A two-dimensional donor in a lens-shaped cavity and an electric field

Hard parabolas keep an electron to r + z < 3 and r − z < 12, with H = −½∇² − 1/r + 0.05z, in effective atomic units. Enclose E, the lowest level that is odd in y, in the continuum (y, z) plane.

Bounds are rounded outwards (lower ones down, upper ones up), as are the least and greatest ratios before they are added. Gaps come from the printed numbers.

The cavity runs from z = −6 to 1.5, so the free atom gives E ≥ −2/9 − 0.3.

With ξ = r + z, η = r − z and ψ = y f(ξ)g(η), r(H − ε)ψ/ψ = α(ξ) + β(η) − 1, where
  αf = −ξf″ − 1.5f′ + (0.0125ξ² − ½εξ)f,
  βg = −ηg″ − 1.5g′ + (−0.0125η² − ½εη)g.
For positive f and g that vanish at the wall, min α + min β ≥ 1 proves E ≥ ε, and max α + max β ≤ 1 proves E ≤ ε, since (H − ε)ψ/ψ then has one sign (Barta). Put ξ = 3t in f and η = 12t in g, with derivatives in t from now on. When a quotient's numerator and denominator are expanded in t^j(1 − t)^(n − j), it is a weighted mean of the ratios of their coefficients.

At ε = −0.14:
  αf = −(1/3)t f″ − 0.5f′ + (0.21t + 0.1125t²)f, and a finite α needs f″(1) = −(3/2)f′(1),
  f = (1 − t)(25 − 17t + 4t²) = 25 − 42t + 21t² − 4t³,
  α = (21 − 8.75t − 0.7575t² − 1.0725t³ + 0.45t⁴)/(25 − 17t + 4t²),
  with ratios 21/25 ≈ 0.8400, 75.25/83 ≈ 0.9066, 98.9925/103 ≈ 0.9611, 55.1625/57 ≈ 0.9678, 10.87/12 ≈ 0.9058.
  12βg = −t g″ − 1.5g′ + (10.08t − 21.6t²)g, and a finite β needs g″(1) = −(3/2)g′(1),
  g = (1 − t)(4 − 2t + 8t² − 7t³ + t⁴) = 4 − 6t + 10t² − 15t³ + 8t⁴ − t⁵,
  β = (9 − 0.68t + 9.94t² + 96.34t³ − 243.36t⁴ + 161.28t⁵ − 21.6t⁶)/[12(4 − 2t + 8t² − 7t³ + t⁴)],
  with ratios 9/48 ≈ 0.1875, 53.32/264 ≈ 0.2020, 141.54/696 ≈ 0.2034, 309.3/1020 ≈ 0.3032, 233.5/816 ≈ 0.2862, 53.94/324 ≈ 0.1665, 10.92/48 ≈ 0.2275.
Since 0.840 + 0.166 > 1, E ≥ −0.14.

At ε = −0.08:
  αf = −(1/3)t f″ − 0.5f′ + (0.12t + 0.1125t²)f,
  f = (1 − t)(34 − 25t + 8t² − t³) = 34 − 59t + 33t² − 9t³ + t⁴,
  α = (29.5 − 21.42t + 6.825t² − 1.8525t³ + 0.78t⁴ − 0.1125t⁵)/(34 − 25t + 8t² − t³),
  with ratios 29.5/34 ≈ 0.8676, 126.08/145 ≈ 0.8695, 216.145/248 ≈ 0.8716, 185.1025/213 ≈ 0.8690, 79.37/92 ≈ 0.8627, 13.72/16 ≈ 0.8575.
  6βg = −0.5t g″ − 0.75g′ + (2.88t − 10.8t²)g,
  g = (1 − t)(3 + 5t² − 2t³ − 3t⁴ + t⁵) = 3 − 3t + 5t² − 7t³ − t⁴ + 4t⁵ − t⁶,
  β = (2.25 − 1.61t − 5.9t² + 49.9t³ − 79.26t⁴ + 12.96t⁵ + 35.28t⁶ − 10.8t⁷)/[6(3 + 5t² − 2t³ − 3t⁴ + t⁵)],
  with ratios 2.25/18 ≈ 0.1250, 14.14/126 ≈ 0.1122, 31.69/408 ≈ 0.0777, 75/768 ≈ 0.0977, 107.89/864 ≈ 0.1249, 38.68/558 ≈ 0.0693, −0.39/186 ≈ −0.0021, 2.82/24 ≈ 0.1175.
Since 0.872 + 0.125 < 1, E ≤ −0.08.

Polynomials fitted to flatten α and β do better, and are checked exactly. Numerical solutions guide the fits and each ε. The ranges are taken at ε ≈ E, and gaps are relative to the free level's binding 2/9. Degree 2 gave no enclosure.
degree | range of α | range of β | lower | upper | relative gap | seconds
3 | 0.065 | 0.65 | −0.32 | −0.04 | 1.3 | 0.1
4 | 0.0020 | 0.073 | −0.107 | −0.075 | 0.14 | 0.2
6 | 2.6e-5 | 0.010 | −0.0955 | −0.0914 | 0.018 | 0.1
8 | 1.4e-8 | 3.8e-4 | −0.09351 | −0.09335 | 7.2e-4 | 0.1
11 | 5.7e-13 | 1.6e-6 | −0.09342993 | −0.09342933 | 2.7e-6 | 0.2
15 | 4.0e-16 | 4.4e-10 | −0.09342963248 | −0.09342963230 | 8.1e-10 | 0.2
α and β approach the separation constants 0.8743 and 0.1257 (uncertified).

Varying the coefficient of z:
coefficient of z | lower | upper
−0.05 | 0.09489 | 0.09490
0 | 0.01308 | 0.01309
0.05 | −0.09343 | −0.09342
0.1 | −0.22588 | −0.22587
E is concave in that coefficient, so at 0.05 the chords give −2.65 ≤ ⟨z⟩ ≤ −2.13.